Weighted cluster bounds for the mass-imbalanced Hubbard model on a chain with triangles and five sites per cell at n = 1/2

Spin-½ electrons move on an infinite one-dimensional lattice with sites A, B, C, D and E in each cell. Each cell's bonds, with the far end's cell offset in brackets, are of three types:
  α: A–B, A–E, B–D, D–E
  β: B–E
  γ: C–D, C–A(1)
Coordination numbers are 3 for A, B, D and E, and 2 for C.

  H = Σ_bonds [−t↑ T↑_ij − t↓ T↓_ij] + Σ_sites U d_i,

with T↑_ij = c†_i↑ c_j↑ + h.c., T↓_ij = c†_i↓ c_j↓ + h.c., n_i = n_i↑ + n_i↓ and d_i = n_i↑ n_i↓. Here t↑ = 1, t↓ = 0.6 and U = 2. There are n = 1/2 electrons per site, or 5/2 per cell, with any magnetization, and e is the ground-state energy per site. How well do clusters of 2 to 8 sites bound e from below?

Bounds are rounded outwards (lower ones down, upper ones up), and levels are rounded down unless marked “about”. Unless stated otherwise, gaps and percentages come from the printed numbers.

Single bonds. Sharing each site's terms equally among its bonds writes H − μ Σ n_i, with μ = −1, as a sum of two-site operators h.
  α, 4 per cell (1 = A, 2 = B): h = −T↑_12 − 0.6 T↓_12 + (2/3)(d_1 + d_2) + (1/3)(n_1 + n_2). With N = 0 to 4 electrons the lowest levels are 0, −2/3, 1 − (1/15)√601 ≥ −0.6344, 2/3 and 8/3.
  β, 1 per cell (1 = B, 2 = E): the same h as α.
  γ, 2 per cell (1 = C, 2 = D): h = −T↑_12 − 0.6 T↓_12 + d_1 + (2/3) d_2 + 0.5 n_1 + (1/3) n_2. The levels are 0, 5/12 − (1/12)√145 ≥ −0.5868, −0.4248, 25/12 − 0.25√17 ≥ 1.0525 and 10/3.
A cell has ⟨Σ n_i⟩ = 2.5, so e ≥ [4 × (−0.6667) − 0.6667 + 2 × (−0.5868) − 1 × 2.5]/5 ≥ −1.4015.

Upper bounds come from trial states. Uncorrelated sites, filled at random so as to minimize just the on-site terms, have energy 0. A Hartree–Fock state (local spins up to 0.14, a net spin of 0.05 per site) gives e ≤ −0.8799. Matrix-product states of bond dimension 16, 40 and 100 give e ≤ −0.8818, −0.8833 and −0.8836. A gap is the distance from a lower bound to −0.8836, relative to the energy 0.8836 gained over the uncorrelated sites.

Anderson's clusters. Averaging a ground state over the lattice's symmetries keeps its energy and gives equivalent terms equal means. The equivalent sites are A ~ D and B ~ E. So if a cluster operator h has the same total coefficient, for each type of term, as one cell of H − μ Σ n_i, then 5e − 2.5μ = ⟨h⟩, which is at least the lowest level λ of h over all sectors of particle number and Sᶻ. Each bound has its own best μ, and a cluster's means refer to a mixture of the lowest states of h with the right density. Several clusters (I, II, …) may share h, and then their λ add. In equal sharing, each of them counts once for every symmetric copy that it has per cell. The table gives the lower bound on e when each total is shared equally, and when the shares are optimized. Sites are named by position, so B1 is site B of cell 1.
row | sites | shape | bonds | largest sector | equal weights | optimized | gap | seconds
(a) | A0 B0 E0; B0 C0 D0 | triangle; path | 2α 1β; 1α 1γ | 9 | −1.1840 | −1.1363 | 29% | 0.2
(b) | A0 B0 E0; C0 D0 A1 | triangle; path | 2α 1β; 2γ | 9 | −1.1826 | −1.1287 | 28% | 0.2
(c) | B0 C0 D0 E0 | triangle, one dangling site | 2α 1β 1γ | 36 | −1.0480 | −1.0480 | 19% | <0.1
(d) | A0 B0 C0 D0 E0 | two triangles, one dangling site | 4α 1β 1γ | 100 | −0.9747 | −0.9509 | 7.6% | 0.3
(e) | C0 A1 B1 C1 D1 E1 | two triangles, two dangling sites | 4α 1β 2γ | 400 | −0.9438 | −0.9438 | 6.8% | 0.4
(f) | C0 D0 A1 B1 C1 D1 E1 | two triangles, three dangling sites | 4α 1β 3γ | 1225 | −0.9600 | −0.9255 | 4.7% | 2
(g) | A0 B0 C0 D0 E0 A1 B1 E1 | three triangles | 6α 2β 2γ | 4900 | −0.9587 | −0.9292 | 5.2% | 11
(h) | C0 D0 A1 B1 C1 D1 E1 A2 | two triangles, four dangling sites | 4α 1β 4γ | 4900 | −0.9892 | −0.9198 | 4.1% | 10
With equal weights (f), (g) and (h) each lose to some smaller cluster. Optimized, (f) with 7 sites beats every equal-weight row. At equal size, optimized (h) beats (g) despite having fewer bonds.

Number the sites as listed, from 1. Row (a) has bonds α 12 13, β 23 in I and α 13, γ 23 in II. Its optimized weights, at μ = −1.15, round to
  h on I = −0.35(T↓_12 + T↓_13)/2 − 0.6 T↓_23 − 1.72(T↑_12 + T↑_13)/2 − T↑_23 + 0.91 d_1 + 2.32(d_2 + d_3)/2 + 0.09 n_1 + 0.94(n_2 + n_3)/2.
  h on II = −2.05 T↓_13 − 1.2 T↓_23 − 2.28 T↑_13 − 2 T↑_23 + 3.09 d_3 + 1.68 d_1 + 2 d_2 + 2.21 n_3 + 1.36 n_1 + 1.15 n_2.
With 0, 1, 2, … electrons the lowest levels are about 0.00, −1.475, −1.474, −0.88, 0.61, 2.66, 5.29 on I; 0.00, −1.332, −1.331, 0.42, 3.24, 8.79, 16.21 on II. The proved minima give e ≥ [−1.4752 − 1.3323 − 1.15 × 2.5]/5 = −1.1365. A separate certificate, not shown, has less rounded coefficients, and its own minima over all particle numbers give −1.1363.

Row (b) has bonds α 12 13, β 23 in I and γ 12 13 in II. Its optimized weights, at μ = −1.16, round to
  h on I = −2.4(T↓_12 + T↓_13)/2 − 0.6 T↓_23 − 4(T↑_12 + T↑_13)/2 − T↑_23 + 2.85 d_1 + 4(d_2 + d_3)/2 + 1.78 n_1 + 2.32(n_2 + n_3)/2.
  h on II = −1.2(T↓_12 + T↓_13)/2 − 2(T↑_12 + T↑_13)/2 + 1.15(d_2 + d_3)/2 + 2 d_1 + 0.54(n_2 + n_3)/2 + 1.16 n_1.
The levels are about 0.00, −1.972, −1.976, 0.40, 4.24, 8.57, 15.05 on I; 0.00, −0.768, −0.770, −0.29, 0.49, 2.72, 6.55 on II. The proved minima give e ≥ [−1.9765 − 0.7698 − 1.16 × 2.5]/5 ≥ −1.1293. A separate certificate with less rounded coefficients gives −1.1287.

Row (d) has bonds α 12 15 24 45, β 25, γ 34. In its certificate, at μ = −0.91, h is the sum over rows of the coefficient times the average of the operators.
operators | equal share | mean at equal shares (uncertified) | optimized coefficient, rounded
T↑_ij on α bonds, total −4:
  T↑_12, T↑_15 | 1/2 | 0.46 | −1.4
  T↑_24, T↑_45 | 1/2 | 0.38 | −2.6
T↓_ij on α bonds, total −2.4:
  T↓_12, T↓_15 | 1/2 | 0.35 | −0.71
  T↓_24, T↓_45 | 1/2 | 0.49 | −1.69
d_i on A and D, total 4:
  d_1 | 1/2 | 0.02 | 0.84
  d_4 | 1/2 | 0.07 | 3.16
n_i on A and D, total 1.82:
  n_1 | 1/2 | 0.38 | 0.26
  n_4 | 1/2 | 0.65 | 1.56
The terms that leave no choice add −T↑_25 − 0.6 T↓_25 − 2 T↑_34 − 1.2 T↓_34 + 4(d_2 + d_5)/2 + 2 d_3 + 1.82(n_2 + n_5)/2 + 0.91 n_3.
The levels are about 0.00, −2.03, −2.479, −2.479, −1.72, −0.20, 1.76, 4.34, 8.14, 12.53, 19.10. The proved minimum gives e ≥ [−2.4793 − 0.91 × 2.5]/5 ≥ −0.9509. Equal weights let ⟨n_4⟩ exceed ⟨n_1⟩ by 0.27, and the optimum brings both to about 0.53.

Reweighting (d) gains 0.0238, or 26% of its gap at equal weights. By the unrounded bounds of separate runs, reweighting only n_i gives 49% of that gain, only d_i gives 30%, only T↓_ij gives 12% and only T↑_ij gives 10%. Reweighting all but n_i gives 51%, all but d_i gives 88%, all but T↓_ij gives 70% and all but T↑_ij gives 56%.

The gap 0.0673 of (d) splits among the terms of H by the difference of their uncertified means:
term | coefficient per site | mean in the bound | in the best trial state | part of the gap
T↑_ij on α bonds | −0.8 | 0.436 | 0.449 | −0.010
T↓_ij on α bonds | −0.48 | 0.435 | 0.446 | −0.005
T↑_ij on β bonds | −0.2 | 0.477 | 0.525 | −0.010
T↓_ij on β bonds | −0.12 | 0.504 | 0.517 | −0.002
T↑_ij on γ bonds | −0.4 | 0.607 | 0.335 | 0.109
T↓_ij on γ bonds | −0.24 | 0.268 | 0.341 | −0.018
d_i on A and D | 0.8 | 0.041 | 0.039 | −0.002
d_i on B and E | 0.8 | 0.039 | 0.045 | 0.005
d_i on C | 0.4 | 0.015 | 0.014 | −0.0004

Result: −0.9198 ≤ e ≤ −0.8836, a gap of 4.1%. The lower bound comes from row (h), by a separate certificate that is not shown.